A two-dimensional exciton with Rashba coupling in both bands

In effective atomic units, H = ½p² + (σ_xp_y − σ_yp_x) − 0.75(τ_xp_y − τ_yp_x) − 1/r describes the relative motion at zero total momentum, with Pauli matrices σ and τ for the two carriers and no exchange. Enclose E, the lowest level with J_z = L_z + (σ_z + τ_z)/2 = 0 and even parity under x → −x combined with σ_xτ_x, in the 2D continuum.

Bounds are rounded outwards (lower ones down, upper ones up), and each ε up to which W ≥ 0 is proved is rounded down. Gaps and percentages come from the printed numbers.

The mirror parity makes the two helicities equal, so the couplings add. Without the attraction, H₀ has in this sector the lowest band ½p² − √((0.25p_y)² + (0.25p_x)²). Its minimum is at |p| = 0.25, where the energy is E₀ = −0.25²/2 = −0.03125. Below, a label (m, spin) stands for its normalized projection on the mirror sector, so that m = 0 with ↑↓ has the spinor (|↑↓⟩ + |↓↑⟩)/√2.

Absorbing the coupling into a matrix gauge field costs at most (3.0625 + 3.0625)/2, so the diamagnetic inequality gives E ≥ −2 − 3.0625 = −5.0625. Giving 0.44p² to the attraction puts its lowest level in this sector, n = 1/2, at −2/0.88. Then the band of H₀ − 0.44p² starts at −0.25²/0.24 = −25/96. Together, E ≥ −2.534. From above, the trial function e^(−λr) with n, m, spin = 1/2, 0, ↑↓ has ⟨H⟩ = 0.5λ² − 2λ, and λ = 2 gives E ≤ −2.

To prove E ≥ ε, show that H − ε has no negative eigenvalue. For a share t of the kinetic energy, write H − ε = [t(p² + λ²)/2 − 1/r] + W. The bracket is diagonal in the Sturmians, which are Coulomb functions with the common exponent λ and ⟨1/r⟩ = 1. Its entries are tλn − 1, with n = radial nodes + |m| + ½, so only the first few are negative. If W ≥ 0, then W ≥ WP(PWP)⁻¹PW for any projector P (Aronszajn), and with P on a few Sturmians that leaves a finite matrix. For one function φ, with w = ⟨s, Wφ⟩ on each Sturmian s, the determinant changes sign, so that one negative eigenvalue is lifted, if ⟨φ, Wφ⟩ + Σw²/(tλn − 1) < 0. Sturmians left out of a table have w = 0.

Take t = 0.89, λ = 2 and ε = −2.067. Then the band of H₀ − 0.445p² starts at −0.25²/0.22 = −25/88. That is at least ε + tλ²/2 = −0.287, so W ≥ 0. For the single Sturmian φ with n, m, spin = 1/2, 0, ↑↓,
  Wφ = [0.11/r + 0.067 + (σ_xp_y − σ_yp_x) − 0.75(τ_xp_y − τ_yp_x)]φ.
The table has each operator's element between s and φ at λ = 1. By scaling, w is their sum with the weights 0.067/2 = 0.0335, 1 and −0.75, plus 0.11 for s = φ.
s (n, m, spin) | overlap | σ_xp_y − σ_yp_x | τ_xp_y − τ_yp_x | w | tλn − 1 | w²/(tλn − 1)
1/2, 0, ↑↓ | 1/2 | 0 | 0 | 0.12675 | −0.11 | −0.14605
3/2, 0, ↑↓ | −1/2 | 0 | 0 | −0.016750 | 1.67 | 1.68e-4
3/2, 1, ↓↓ | 0 | √2/2 | √2/2 | 0.17678 | 1.67 | 0.018713
The last column and ⟨φ, Wφ⟩ = 0.12675 add up to −4.2e-4 < 0. That lifts the bracket's only negative entry, so E ≥ −2.067.

Now P takes all Sturmians with n ≤ N. The upper bound is Rayleigh–Ritz's in the same shells, with its own λ, and both are checked in interval arithmetic.
N | functions | λ | t | lower | upper | gap/binding | seconds, given λ
1/2 | 1 | 2 | 0.89 | −2.0657 | −2.000 | 0.032 | 0.007
3/2 | 3 | 2 | 0.889 | −2.061820 | −2.06155 | 1.3e-4 | 0.009
5/2 | 5 | 2 | 0.889 | −2.0617968 | −2.0617948 | 9.8e-7 | 0.009
The binding energy obeys 2.0305448 ≤ E₀ − E ≤ 2.0305468, and relative gaps use its lower end. The earlier lower bounds fall short of the best upper one by 148% (diamagnetic inequality), 23% (shared kinetic energy) and 0.26% (one-function projection).

Perturbation theory from −2 adds −0.0625 (|m| = 1) at second order. Its total, −2.062500, is below the best lower bound by 0.035% of the binding energy.

At N = 3/2 and λ = 2, a small t leaves more Sturmians with tλn < 1, and a large t makes W ≥ 0 fail sooner:
t | 1/(tλ) | W ≥ 0 is proved up to ε = | lower
0.09 | 5.56 | −0.215 | none found
0.2 | 2.50 | −0.440 | none found
0.5 | 1.00 | −1.063 | −2.06221
0.889 | 0.562 | −2.060 | −2.061820
0.94 | 0.532 | −2.401 | −2.401

The best Ritz function's moments (uncertified), with the first trial's in brackets, are ⟨1/r⟩ ≈ 4.00 (4.00), ⟨r⟩ ≈ 0.500 (0.500), ⟨σ_xp_y − σ_yp_x⟩ ≈ −0.489 (0), ⟨τ_xp_y − τ_yp_x⟩ ≈ −0.489 (0) and ⟨σ·τ⟩ ≈ 1.00 (1.00). The weights of abs(m) = 0 and 1 are 0.9779 and 0.0221.

Varying a factor on the coupling:
factor | E₀ | binding at least | at most
0.3 | −0.002813 | 2.0028 | 2.0029
0.7 | −0.01531 | 2.0151 | 2.0152
1 | −0.03125 | 2.0305 | 2.0306
1.4 | −0.06125 | 2.0586 | 2.0587

The sector's lowest level of H + g(σ_xp_y − σ_yp_x) is concave in g, and its slope is the mean ⟨σ_xp_y − σ_yp_x⟩. So the chords between lower bounds at ±g and E ≤ −2.0617948 enclose that mean.
g | lower at g | lower at −g | mean ≥ | ≤
0.3 | −2.2881560 | −2.0024989 | −0.76 | −0.19
0.03 | −2.0773045 | −2.0479745 | −0.517 | −0.460
0.003 | −2.0632722 | −2.0603383 | −0.4925 | −0.4855